Rabi model with a Stark term: which of two sectors lies lower

A doublet (σz = ±1, σ₊ = σ₋† = |↑⟩⟨↓|) couples to an untruncated oscillator a. In units of a's quantum,
H = a†a + 0.25σz − 0.1σz a†a + 0.2(a + a†)(σ₊ + σ₋).
E₁ is the lowest energy among the states that H connects to |0,↓⟩ (no quanta), and E₂ the same for |0,↑⟩. Enclose E₂ − E₁.

Bounds are rounded outwards (lower ones down, upper ones up), and pivots are rounded down. Gaps come from the printed numbers.

First sector. aσ₊ annihilates |0,↓⟩, and a†σ₊ and a†σ₋ alternately generate |0,↓⟩, |1,↑⟩, |2,↓⟩, |3,↑⟩, |4,↓⟩, …. In this chain d(n) = ⟨n|H|n⟩ and β(n) = ⟨n−1|H|n⟩², counting sites from 0.
|2j,↓⟩: d(2j) = 2j − 0.25 + 0.1(2j) = 2.2j − 0.25, β(2j) = 0.04(2j).
|2j+1,↑⟩: d(2j+1) = (2j+1) + 0.25 − 0.1(2j+1) = 1.8j + 1.15, β(2j+1) = 0.04(2j+1).
Thus d = −0.25, 1.15, 1.95, 2.95, 4.15, 4.75, 6.35, 6.55, … and β = 0, 0.04, 0.08, 0.12, 0.16, 0.2, 0.24, 0.28, ….

Second sector. aσ₋ annihilates |0,↑⟩, and a†σ₋ and a†σ₊ alternately generate |0,↑⟩, |1,↓⟩, |2,↑⟩, |3,↓⟩, |4,↑⟩, ….
|2j,↑⟩: d(2j) = 2j + 0.25 − 0.1(2j) = 1.8j + 0.25, β(2j) = 0.04(2j).
|2j+1,↓⟩: d(2j+1) = (2j+1) − 0.25 + 0.1(2j+1) = 2.2j + 0.85, β(2j+1) = 0.04(2j+1).
Thus d = 0.25, 0.85, 2.05, 3.05, 3.85, 5.25, 5.65, 7.45, … and β = 0, 0.04, 0.08, 0.12, 0.16, 0.2, 0.24, 0.28, ….

In the first sector, ψ = (20, −3) has Σψ² = 409 and Σdψ² = −100 + 10.35 = −89.65, and the links subtract 2(60√0.04) ≥ 24, so ⟨H⟩ ≤ (−89.65 − 24)/409 ≤ −0.277. For any weight q > 0, a link can lower the energy by at most qψ(n)² + (β/q)ψ(n−1)², by a completed square. So H ≥ diag R, with R(n) = d(n) − q(n) − β(n+1)/q(n+1) and q(0) = 0. In the second sector, q(2j) = 0.8(2j) and q(2j+1) = 0.8(2j+1) give
R(2j) = 1.8j + 0.25 − 0.8(2j) − 0.05 = 0.2j + 0.2,
R(2j+1) = 2.2j + 0.85 − 0.8(2j+1) − 0.05 = 0.6j.
Beyond site 3, R(n) ≥ R(4) = 0.6 ≥ x = 0.184, so there the pivots of H − x, eliminated inwards by p(n) = d(n) − x − β(n+1)/p(n+1), are at least q(n). From q(4) = 3.2, rounding down:
p(3): 2.866 − 0.16/3.2 → 2.816
p(2): 1.866 − 0.12/2.816 → 1.823
p(1): 0.666 − 0.08/1.823 → 0.622
p(0): 0.066 − 0.04/0.622 → 0.001
All are positive, so E₂ ≥ 0.184 > −0.277 ≥ E₁.

Conversely, for E₂, ψ = (20, −6, 1) has Σψ² = 437 and Σdψ² = 100 + 30.6 + 2.05 = 132.65, and the links subtract 2(120√0.04 + 6√0.08) ≥ 51.39, so ⟨H⟩ ≤ (132.65 − 51.39)/437 ≤ 0.186. For E₁, q(2j) = 0.8(2j) and q(2j+1) = 0.8(2j+1) give
R(2j) = 2.2j − 0.25 − 0.8(2j) − 0.05 = 0.6j − 0.3,
R(2j+1) = 1.8j + 1.15 − 0.8(2j+1) − 0.05 = 0.2j + 0.3.
Beyond site 3, R(n) ≥ R(5) = 0.7 ≥ x = −0.28, and from q(4) = 3.2:
p(3): 3.23 − 0.16/3.2 → 3.18
p(2): 2.23 − 0.12/3.18 → 2.192
p(1): 1.43 − 0.08/2.192 → 1.393
p(0): 0.03 − 0.04/1.393 → 0.001
Hence 0.461 ≤ E₂ − E₁ ≤ 0.186 + 0.28 = 0.466.

With more digits, and the two gaps' sum relative to the splitting of about 0.464:
last site kept | E₁ | E₂ | both gaps/splitting | decided | time
1 | [−0.27901, −0.27801] | [0.1849, 0.1895] | 0.012 | yes | 7 ms
2 | [−0.278736, −0.278718] | [0.18552, 0.18564] | 3.0e-4 | yes | 6 ms
3 | [−0.27873114, −0.27873093] | [0.1855407, 0.1855425] | 4.3e-6 | yes | 6 ms
So 0.4642716 ≤ E₂ − E₁ ≤ 0.4642737 from the last row, against 0.5 without the coupling. The last row's upper states have ⟨a†a⟩ ≈ 0.0209 and ⟨σz⟩ ≈ −0.960, against ⟨a†a⟩ ≈ 0.0985 and ⟨σz⟩ ≈ 0.812 (uncertified).

With the couplings scaled by λ:
λ | E₂ − E₁
0.25 | [0.497, 0.498]
0.5 | [0.490, 0.491]
0.75 | [0.479, 0.480]
1 | [0.464, 0.465]
1.25 | [0.445, 0.446]
1.5 | [0.425, 0.426]
2 | [0.377, 0.378]